Cutting a C₁₂H₁₂ non-Kekulé diradical with one square into fragments: lower bounds in the Hubbard model

The molecule is C₁₂H₁₂, with the SMILES [CH2]C=CC1=CC(C=C([CH2])C=C)=C1. Its 12 carbons, numbered in that order, have one π orbital each, and the 12 bonds are 1–2–…–9, 10–11, 4–12, 6–12 and 8–10. The Hamiltonian is H = −t Σ hᵢⱼ + U Σ nᵢ↑nᵢ↓, where hᵢⱼ = Σσ (c†ᵢσ cⱼσ + h.c.) hops along a bond. Here t = 1 and U = 8, so energies are in units of t.

We bound E₀, the lowest energy of this finite lattice model with 12 π electrons, using interacting pieces of at most five atoms.

Bounds are rounded outwards (lower ones down, upper ones up, after a tiny safety margin that can shift even round values). Gaps and percentages come from the printed numbers.

From above, the best determinant found, with Sᶻ = 1, gives −2.926 and a Lanczos vector of spin 1 over 853,776 determinants gives E₀ ≤ −3.804, with a hopping energy of −7.13. For a lower bound, put xᵢ = nᵢ − 1 and qᵢ = xᵢ²/2. Since Σxᵢ = 0, the on-site terms equal 8Σqᵢ. If H is cut into pieces, E₀ is at least the sum of their lowest eigenvalues, each taken over all electron numbers N and spins S (Anderson's bound).

Start with the stars (an atom and its neighbours). A piece that lies inside a larger one is dropped. Each term is shared equally among those of the nine pieces that contain it. Like pieces share a row.

piece | how many | N, S | energy ≥
−h₁₂ − (1/2)h₂₃ + 8q₁ + 4q₂ + (8/3)q₃ | 2 | 3, 1/2 | −0.69941
−(1/2)(h₂₃ + h₃₄) + 4q₂ + (8/3)q₃ + 2q₄ | 1 | 3, 1/2 | −0.48862
−(1/2)(h₃₄ + h₄₅ + h₄,₁₂) + (8/3)(q₃ + q₅ + q₁₂) + 2q₄ | 2 | 4, 1 | −0.72401
−(1/2)(h₄₅ + h₅₆) + 2(q₄ + q₆) + (8/3)q₅ | 2 | 3, 1/2 | −0.55670
−(1/2)(h₆₇ + h₇₈) + 2q₆ + (8/3)(q₇ + q₈) | 1 | 3, 1/2 | −0.52816
−(1/2)(h₇₈ + h₈,₁₀) − h₈₉ + (8/3)(q₇ + q₈) + 8q₉ + 4q₁₀ | 1 | 4, 1 | −0.87885

So E₀ ≥ −2×0.69941 − 0.48862 − 2×0.72401 − 2×0.55670 − 0.52816 − 0.87885 = −5.85587. The pieces' ground states disagree: ⟨h₃₄⟩ is 0.83 in {3, 4, 5, 12} but 1.10 in {2, 3, 4} (the symmetry-averaged trial state has 0.58), and ⟨q₈⟩ is 0.016 in {8, 10, 11} but 0.076 in {7, 8, 9, 10} (the trial state has 0.048). Moving a little of a term to the piece where it contributes the higher energy raises the sum.

The next table tunes the shares, then adds a free-electron piece that spans the whole graph (its minimum is −Σ|one-electron levels|), and then lets overlapping pieces trade terms Sᵢ·Sⱼ, xᵢxⱼ and longer hops that cancel in the sum. A linking piece is a bond that those rings miss, with its neighbours if that makes at most six.

pieces | how many | atoms in each | equal | tuned | free piece | trades | gap/hopping energy | seconds
bonds | 12 | 2 | −10.201 | −9.942 | −8.949 | −8.949 | 72% | 1.7
stars | 9 | 3–4 | −5.856 | −4.611 | −4.611 | −4.447 | 9.0% | 4.6
connected triples | 15 | 3 | −6.384 | −5.341 | −5.341 | −5.271 | 21% | 5.5
squares with linking pieces | 6 | 4–5 | −5.271 | −4.180 | −4.180 | −4.080 | 3.9% | 9.0
connected sets of four | 17 | 4 | −6.005 | −4.362 | −4.362 | −4.172 | 5.2% | 15
bonds with all their neighbours | 7 | 4–5 | −5.054 | −4.079 | −4.079 | −3.997 | 2.7% | 14

For the bonds with all their neighbours, the three steps remove 78%, 0% and 7% of the equal shares' gap.

Here is a whole certificate on the bonds with all their neighbours, with the shares from the column “tuned” rounded. A piece's slack is its mean in the trial state less its bound.

piece | copies | N, S | energy ≥ | slack
−(h₁₂ + h₂₃) − 0.39h₃₄ + 8(q₁ + q₂) + 6.92q₃ − 0.2q₄ | 1 | 3, 1/2 or 5, 1/2 | −0.876 | 0.052
0.04(q₃ + q₄) | 1 | 2, 0 or 2, 1 | −0.001 | 0.004
−0.61h₃₄ − 0.78(h₄₅ + h₄,₁₂) − 0.27(h₅₆ + h₆,₁₂) + 1.04q₃ + 8.33q₄ + 4.3(q₅ + q₁₂) − 0.2q₆ | 1 | 5, 1/2 | −0.874 | 0.077
−0.22(h₄₅ + h₄,₁₂) − 0.62(h₅₆ + h₆,₁₂) − 0.49h₆₇ − 0.17q₄ + 3.51(q₅ + q₁₂) + 6.65q₆ + 0.85q₇ | 1 | 4, 1 or 6, 1 | −0.696 | 0.060
−0.11(h₅₆ + h₆,₁₂) − 0.23h₆₇ − 0.1h₇₈ + 0.19(q₅ + q₁₂) + 1.68q₆ + 2.03q₇ − 0.04q₈ | 1 | 4, 1 or 6, 1 | −0.180 | 0.031
−0.28h₆₇ − 0.58h₇₈ − 0.5h₈₉ − 0.22h₈,₁₀ − 0.13q₆ + 5.18q₇ + 3.67q₈ + 4.16q₉ + 0.21q₁₀ | 1 | 5, 1/2 | −0.532 | 0.049
−0.32h₇₈ − 0.5h₈₉ − 0.78h₈,₁₀ − h₁₀,₁₁ − 0.06q₇ + 4.37q₈ + 3.84q₉ + 7.79q₁₀ + 8q₁₁ | 1 | 5, 1/2 | −0.931 | 0.012

So E₀ ≥ −0.876 − 0.001 − 0.874 − 0.696 − 0.180 − 0.532 − 0.931 = −4.090. The slacks add up to 0.285, which is this certificate's gap up to rounding, and 27% of that lies in the piece on {3, 4, 5, 6, 12}. The best entry in the table of all the cuts gives −3.997 ≤ E₀ ≤ −3.804.